BeHe₃⁹⁺ as a rhombus: a two-sided bound from Temple's inequality, with the next level bounded by Sturmians

An electron moves around these fixed nuclei, with positions (x, y, z) in bohr:
  1: charge 4 at (0.127, 0, 0)
  2: charge 2 at (−0.569, 0, 0)
  3: charge 2 at (−0.221, 0.2, 0)
  4: charge 2 at (−0.221, −0.2, 0)
E is the ground-state energy. In atomic units, without the constant repulsion between the nuclei, H = −∇²/2 + V, where V is the sum over the nuclei of −(charge)/(distance from the nucleus). Write Δ for ∇².
A variational calculation with many Gaussians gives E ≈ −22.004 (computed). It guides the search, but the proof does not rely on it. The task is to bound E from both sides, without a basis set. Proved bounds are rounded outwards at each step, and the window comes from the printed bounds.

Let E₁ be the next level among states that are even in y and z, as the lowest one is. On these states (H − E)(H − E₁) ≥ 0, as no level lies between. For a trial state with mean ⟨H⟩ < E₁ and variance σ² = ⟨H²⟩ − ⟨H⟩², that gives
  ⟨H⟩ − σ²/(E₁ − ⟨H⟩) ≤ E ≤ ⟨H⟩ (Temple's inequality).
E₁ may be replaced by a proved lower bound that is still above ⟨H⟩, but not by a variational estimate, which is too high. So first bound E₁ from below.

Let T = (k² − ∇²)/2. By the Birman–Schwinger principle, H has as many levels below −k²/2 as −kT⁻¹V has eigenvalues above k. For one nucleus of charge Z, that operator's eigenvalues are Z/n, and its eigenfunctions are the Sturmians of shell n, which are hydrogen-like orbitals that all have the exponent k. Keep the shells n ≤ N on each nucleus, and raise its other eigenvalues to Z/(N + 1). In the inner product ⟨f|T|g⟩, that gives
  −kT⁻¹V ≤ C + F,
where the number C is the sum of Z/(N + 1) over the nuclei, and F is the sum of Z(1/n − 1/(N + 1)) times the projection on each shell that is kept. F has finite rank, so its eigenvalues are those of a small matrix of the Sturmians' overlaps. These are polynomials times exponentials, such as (1 + kR) exp(−kR) for two 1s Sturmians a distance R apart. If C plus F's second largest eigenvalue on these states is at most k, then E₁ ≥ −k²/2. Each step tries one more shell on each group of nuclei, up to N = 3, and keeps the best if it gains enough. Here are the smallest such k, rounded up, as shells are added, where N is listed for the groups of nuclei {1}, {2} and {3, 4}:
  N | size of the matrix | C | k | F's two largest eigenvalues | −k²/2, rounded down
  1, 1, 1 | 3 | 5.000 | 6.26 | 2.375, 1.255 | −19.6
  2, 1, 1 | 5 | 4.333 | 5.98 | 3.056, 1.642 | −17.9
  1, 2, 1 | 5 | 4.667 | 6.13 | 2.529, 1.460 | −18.8
  1, 1, 2 | 6 | 4.333 | 5.94 | 2.938, 1.603 | −17.7 (kept)
  2, 1, 2 | 8 | 3.667 | 5.65 | 3.647, 1.980 | −16.0 (kept)
  1, 2, 2 | 8 | 4.000 | 5.79 | 3.160, 1.786 | −16.8
  1, 1, 3 | 12 | 4.000 | 5.89 | 3.251, 1.881 | −17.4
  3, 1, 2 | 12 | 3.333 | 5.62 | 3.984, 2.279 | −15.8
  2, 2, 2 | 10 | 3.333 | 5.48 | 3.879, 2.141 | −15.1 (kept)
  2, 1, 3 | 14 | 3.333 | 5.58 | 3.974, 2.242 | −15.6
  3, 2, 2 | 14 | 3.000 | 5.44 | 4.221, 2.435 | −14.8
  2, 3, 2 | 14 | 3.167 | 5.41 | 4.046, 2.239 | −14.7 (kept)
  2, 2, 3 | 16 | 3.000 | 5.41 | 4.217, 2.407 | −14.7
One more step, not shown, raises the bound by less than 5% of its distance from the computed E, so it is not kept. At k = 5.41, the condition was verified in interval arithmetic, which proves E₁ ≥ −14.7.

Terms that are alike share a coefficient, and are written as sums:
  Σ is over all the nuclei
  Σ_A is over nucleus 1
  Σ_B is over nucleus 2
  Σ_K is over the pairs (1, 3) and (1, 4), 0.40 apart
  Σ_L is over the pairs (2, 3) and (2, 4), 0.40 apart
  Σ_M is over the pair (3, 4), 0.40 apart
  Σ_T is over the triple (1, 3, 4)
Inside a sum, a, b and d are the electron's distances from the first, second and third nucleus. So |∇a| = 1 and Δa = 2/a, and c = ∇a·∇b is the cosine of the angle between the directions to the two nuclei. Also r² = x² + y² + z².

Now take ψ = P, with P a combination of Slater-like functions, so that Hψ = VP − ΔP/2. The variance is the mean square of Hψ/ψ − ⟨H⟩, the deviation of the local energy. The tables of regions show where that is large, but do not steer the search. Each round scans a fixed list of functions, with exponents and constants sized from the variational calculation, skipping any that are nearly combinations of those in use. Of the candidates that do not raise ⟨H⟩ too far, it keeps the one that gives the least σ². The others shown are sampled afterwards, favouring a low σ² or ⟨H⟩ but leaving out near-ties with the one kept. These rounds are only computed, and the last state is then treated rigorously.

Using the computed E, draw an exponent at random near 0.9√(−2E), and round it. Start with equal orbitals on all the nuclei, P = Σ(exp(−6.3a)).
Then ⟨H⟩ ≈ −20.1 and σ² ≈ 220. Temple's correction is about 220/5.4 ≈ 41.

Round 1. The variance comes from these regions:
  region | probability | share of σ² | mean deviation there
  within 0.1 of nucleus 1 | 3% | 3% | 7
  within 0.1 of nucleus 2 | 2% | 32% | 37
  within 0.1 of nucleus 3 or 4 | 6% | 51% | 28
  in between | 86% | 14% | −3
  over 0.5 from every nucleus | 3% | under 0.5% | −3.5
Some of the candidates have these Laplacians:
  f = Σ_K((a² − b²) exp(−20a)), Δf = Σ_K((−120a + 40b²/a + 400a² − 400b² + 80bc) exp(−20a)).
  f = Σ_L((b² − a²) exp(−10b)), Δf = Σ_L((20a²/b − 60b − 100a² + 40ac + 100b²) exp(−10b)).
  f = Σ_K(exp(−3.15a − 3.15b)), Δf = Σ_K((−6.3/a − 6.3/b + 19.845(1 + c)) exp(−3.15a − 3.15b)).
  f = exp(−6.3√(0.1 + r²)), Δf = (39.69r²/(0.1 + r²) + 6.3r²/((0.1 + r²)√(0.1 + r²)) − 18.9/√(0.1 + r²)) exp(−6.3√(0.1 + r²)).
  f = Σ_L(exp(−1.26a − 5.04b)), Δf = Σ_L((−2.52/a − 10.08/b + 1.5876(17 + 8c)) exp(−1.26a − 5.04b)).
With the coefficients that minimize σ² for each of the 90 candidates, the results include:
  function | its coefficient | ⟨H⟩ | σ²
  Σ_K((a² − b²) exp(−20a)) | 0.40 | −20.07 | 211
  Σ_L((b² − a²) exp(−10b)) | 2.7 | −20.08 | 128
  Σ_K(exp(−3.15a − 3.15b)) | 21 | −21.65 | 19.1
  exp(−6.3√(0.1 + r²)) | 14 | −21.79 | 32.7
  Σ_T(exp(−2.1a − 2.1b − 2.1d)) | 20 | −21.45 | 27.4
  Σ_L(exp(−1.26a − 5.04b)) | 5.1 | −19.22 | 155
Keep Σ_K(exp(−3.15a − 3.15b)). Rounded, P = Σ(exp(−6.3a)) + 20 Σ_K(exp(−3.15a − 3.15b)).
Then ⟨H⟩ ≈ −21.7 and σ² ≈ 19. Temple's correction is about 19/7.0 ≈ 2.7.

Round 2. The variance comes from these regions:
  region | probability | share of σ² | mean deviation there
  within 0.1 of nucleus 1 | 4% | 18% | −6
  within 0.1 of nucleus 2 | under 0.5% | 1% | −5
  within 0.1 of nucleus 3 or 4 | 4% | 32% | 9
  in between | 89% | 49% | −0.1
  over 0.5 from every nucleus | 3% | under 0.5% | −1.4
Some of the candidates have these Laplacians:
  f = Σ_K(b² exp(−6.3a)), Δf = Σ_K((6 − 12.6b²/a + 39.69b² − 25.2bc) exp(−6.3a)).
  f = Σ_L(b² exp(−6.3a)), Δf = Σ_L((6 − 12.6b²/a + 39.69b² − 25.2bc) exp(−6.3a)).
  f = Σ_K(exp(−3.15a − 6.3b)), Δf = Σ_K((−6.3/a − 12.6/b + 9.9225(5 + 4c)) exp(−3.15a − 6.3b)).
  f = Σ_M((a + b) exp(−3.15a − 3.15b)), Δf = Σ_M((2/a − 6.3(a + b)/a + 2/b − 6.3(a + b)/b − 12.6(1 + c) + 19.845(1 + c)(a + b)) exp(−3.15a − 3.15b)).
With the coefficients that minimize σ² for each of the 89 candidates, the results include:
  function | its coefficient | ⟨H⟩ | σ²
  Σ_K(b² exp(−6.3a)) | 40 | −21.61 | 8.66
  Σ_L(b² exp(−6.3a)) | no gain (meaning under about 1%)
  Σ_K(exp(−3.15a − 6.3b)) | −4.9 | −21.92 | 6.05
  Σ_L((b² − a²) exp(−10b)) | 4.6 | −21.88 | 8.51
  Σ_M((a + b) exp(−3.15a − 3.15b)) | 14 | −21.73 | 11.9
Keep Σ_K(exp(−3.15a − 6.3b)). Rounded, P = Σ(exp(−6.3a)) + 9 Σ_K(exp(−3.15a − 3.15b)) − 5 Σ_K(exp(−3.15a − 6.3b)).
Then ⟨H⟩ ≈ −21.92 and σ² ≈ 6.1. Temple's correction is about 6.1/7.2 ≈ 0.85.

Round 3. The variance comes from these regions:
  region | probability | share of σ² | mean deviation there
  within 0.1 of nucleus 1 | 4% | 18% | −3
  within 0.1 of nucleus 2 | under 0.5% | 33% | 13
  within 0.1 of nucleus 3 or 4 | 3% | 4% | −1.3
  in between | 88% | 45% | 0.1
  over 0.5 from every nucleus | 5% | under 0.5% | −0.2
Some of the candidates have these Laplacians:
  f = x² exp(−6.3√(0.1 + r²))/(0.1 + r²), Δf = (2/(0.1 + r²) − 44.1x²/((0.1 + r²)√(0.1 + r²)) − 14x²/(0.1 + r²)² + 39.69r²x²/(0.1 + r²)² + 31.5r²x²/((0.1 + r²)²√(0.1 + r²)) + 8r²x²/(0.1 + r²)³) exp(−6.3√(0.1 + r²)).
  f = Σ_A(a² exp(−6.3a)), Δf = Σ_A((6 − 37.8a + 39.69a²) exp(−6.3a)).
  f = Σ_M(exp(−6.3a − 3.15b) + exp(−3.15a − 6.3b)), Δf = Σ_M((−12.6/a − 6.3/b + 9.9225(5 + 4c)) exp(−6.3a − 3.15b) + (−6.3/a − 12.6/b + 9.9225(5 + 4c)) exp(−3.15a − 6.3b)).
  f = Σ_A(exp(−6.3a)/(0.3 + a)), Δf = Σ_A((−12.6/(a(0.3 + a)) + 39.69/(0.3 + a) − 2/(a(0.3 + a)²) + 12.6/(0.3 + a)² + 2/(0.3 + a)³) exp(−6.3a)).
  f = Σ_B(exp(−6.3a)/(1 + a)), Δf = Σ_B((−12.6/(a(1 + a)) + 39.69/(1 + a) − 2/(a(1 + a)²) + 12.6/(1 + a)² + 2/(1 + a)³) exp(−6.3a)).
With the coefficients that minimize σ² for each of the 88 candidates, the results include:
  function | its coefficient | ⟨H⟩ | σ²
  x² exp(−6.3√(0.1 + r²))/(0.1 + r²) | 9.4 | −21.97 | 4.04
  Σ_K(b² exp(−6.3a)) | 4.2 | −21.85 | 3.35
  Σ_A(a² exp(−6.3a)) | no gain
  Σ_M(exp(−6.3a − 3.15b) + exp(−3.15a − 6.3b)) | 2.0 | −21.95 | 4.60
  Σ_A(exp(−6.3a)/(0.3 + a)) | 0.22 | −21.90 | 4.47
  Σ_B(exp(−6.3a)/(1 + a)) | −0.62 | −21.94 | 2.63
Keep Σ_B(exp(−6.3a)/(1 + a)). Rounded, P = Σ(exp(−6.3a)) + 5.4 Σ_K(exp(−3.15a − 3.15b)) − 4 Σ_K(exp(−3.15a − 6.3b)) − 0.6 Σ_B(exp(−6.3a)/(1 + a)).
Then ⟨H⟩ ≈ −21.94 and σ² ≈ 2.6. Temple's correction is about 2.6/7.2 ≈ 0.36.

Round 4. The variance comes from these regions:
  region | probability | share of σ² | mean deviation there
  within 0.1 of nucleus 1 | 4% | 6% | −1.0
  within 0.1 of nucleus 2 | under 0.5% | 3% | −0.3
  within 0.1 of nucleus 3 or 4 | 3% | 16% | 0.1
  in between | 88% | 75% | within ±0.05
  over 0.5 from every nucleus | 5% | under 0.5% | −0.03
Some of the candidates have these Laplacians:
  f = Σ_M(b² exp(−6.3a) + a² exp(−6.3b)), Δf = Σ_M((6 − 12.6b²/a + 39.69b² − 25.2bc) exp(−6.3a) + (6 − 12.6a²/b + 39.69a² − 25.2ac) exp(−6.3b)).
  f = Σ_K(exp(−6.3a)/(1 + b)), Δf = Σ_K((−12.6/(a(1 + b)) + 39.69/(1 + b) − 2/(b(1 + b)²) + 12.6c/(1 + b)² + 2/(1 + b)³) exp(−6.3a)).
  f = Σ_M((a − b)² exp(−3.15a − 3.15b)), Δf = Σ_M((4(a − b)/a − 6.3(a − b)²/a − 4(a − b)/b − 6.3(a − b)²/b + 4(1 − c) + 19.845(1 + c)(a − b)²) exp(−3.15a − 3.15b)).
With the coefficients that minimize σ² for each of the 87 candidates, the results include:
  function | its coefficient | ⟨H⟩ | σ²
  Σ_M(b² exp(−6.3a) + a² exp(−6.3b)) | −1.2 | −21.960 | 1.34
  Σ_K(exp(−6.3a)/(1 + b)) | 0.19 | −21.933 | 2.43
  Σ_L((b² − a²) exp(−10b)) | 1.3 | −21.966 | 2.04
  Σ_M((a − b)² exp(−3.15a − 3.15b)) | −7.2 | −21.986 | 0.878
Keep Σ_M((a − b)² exp(−3.15a − 3.15b)). Rounded, P = Σ(exp(−6.3a)) + 3.2 Σ_K(exp(−3.15a − 3.15b)) − 2 Σ_K(exp(−3.15a − 6.3b)) − 0.7 Σ_B(exp(−6.3a)/(1 + a)) − 7.2 Σ_M((a − b)² exp(−3.15a − 3.15b)).
Then ⟨H⟩ ≈ −21.99 and σ² ≈ 0.89. Temple's correction is about 0.89/7.3 ≈ 0.12.

Round 5. The variance comes from these regions:
  region | probability | share of σ² | mean deviation there
  within 0.1 of nucleus 1 | 4% | 14% | 0.8
  within 0.1 of nucleus 2 | under 0.5% | 5% | −1.3
  within 0.1 of nucleus 3 or 4 | 4% | 10% | within ±0.05
  in between | 88% | 70% | within ±0.05
  over 0.5 from every nucleus | 4% | 1% | −0.31
Some of the candidates have these Laplacians:
  f = Σ_L(exp(−3.15a − 3.15b)), Δf = Σ_L((−6.3/a − 6.3/b + 19.845(1 + c)) exp(−3.15a − 3.15b)).
  f = Σ_K(exp(−6.3a)/(0.3 + b)), Δf = Σ_K((−12.6/(a(0.3 + b)) + 39.69/(0.3 + b) − 2/(b(0.3 + b)²) + 12.6c/(0.3 + b)² + 2/(0.3 + b)³) exp(−6.3a)).
  f = Σ_A(a exp(−6.3a)), Δf = Σ_A((2/a − 25.2 + 39.69a) exp(−6.3a)).
  f = x exp(−6.3√(0.3 + r²))/(0.3 + r²), Δf = (−31.5x/((0.3 + r²)√(0.3 + r²)) − 10x/(0.3 + r²)² + 39.69r²x/(0.3 + r²)² + 31.5r²x/((0.3 + r²)²√(0.3 + r²)) + 8r²x/(0.3 + r²)³) exp(−6.3√(0.3 + r²)).
  f = Σ_K(a² exp(−6.3b)), Δf = Σ_K((6 − 12.6a²/b + 39.69a² − 25.2ac) exp(−6.3b)).
  f = x² exp(−6.3√(0.3 + r²))/(0.3 + r²), Δf = (2/(0.3 + r²) − 44.1x²/((0.3 + r²)√(0.3 + r²)) − 14x²/(0.3 + r²)² + 39.69r²x²/(0.3 + r²)² + 31.5r²x²/((0.3 + r²)²√(0.3 + r²)) + 8r²x²/(0.3 + r²)³) exp(−6.3√(0.3 + r²)).
With the coefficients that minimize σ² for each of the 86 candidates, the results include:
  function | its coefficient | ⟨H⟩ | σ²
  Σ_L(exp(−3.15a − 3.15b)) | 0.39 | −21.991 | 0.499
  Σ_K(exp(−6.3a)/(0.3 + b)) | −0.051 | −21.992 | 0.749
  Σ_A(a exp(−6.3a)) | 0.60 | −21.994 | 0.641
  x exp(−6.3√(0.3 + r²))/(0.3 + r²) | 2.0 | −21.982 | 0.812
  Σ_K(a² exp(−6.3b)) | 0.25 | −21.990 | 0.850
  x² exp(−6.3√(0.3 + r²))/(0.3 + r²) | 9.7 | −21.994 | 0.624
Keep Σ_L(exp(−3.15a − 3.15b)). Rounded, P = Σ(exp(−6.3a)) + 3.5 Σ_K(exp(−3.15a − 3.15b)) − 2.1 Σ_K(exp(−3.15a − 6.3b)) − 0.76 Σ_B(exp(−6.3a)/(1 + a)) − 7.4 Σ_M((a − b)² exp(−3.15a − 3.15b)) + 0.4 Σ_L(exp(−3.15a − 3.15b)).
Then ⟨H⟩ ≈ −21.991 and σ² ≈ 0.50. Temple's correction is about 0.50/7.3 ≈ 0.068.
One more round still finds a gain, but only five rounds were planned, so stop here.

For the last state kept, integration with interval arithmetic on boxes, with separate bounds at the nuclei and far away, gives −21.9960 ≤ ⟨H⟩ ≤ −21.9853 and σ² ≤ 0.506. Temple's correction is at most 0.506/7.28 ≤ 0.0696, which proves −22.0656 ≤ E ≤ −21.9853, a window of 0.080.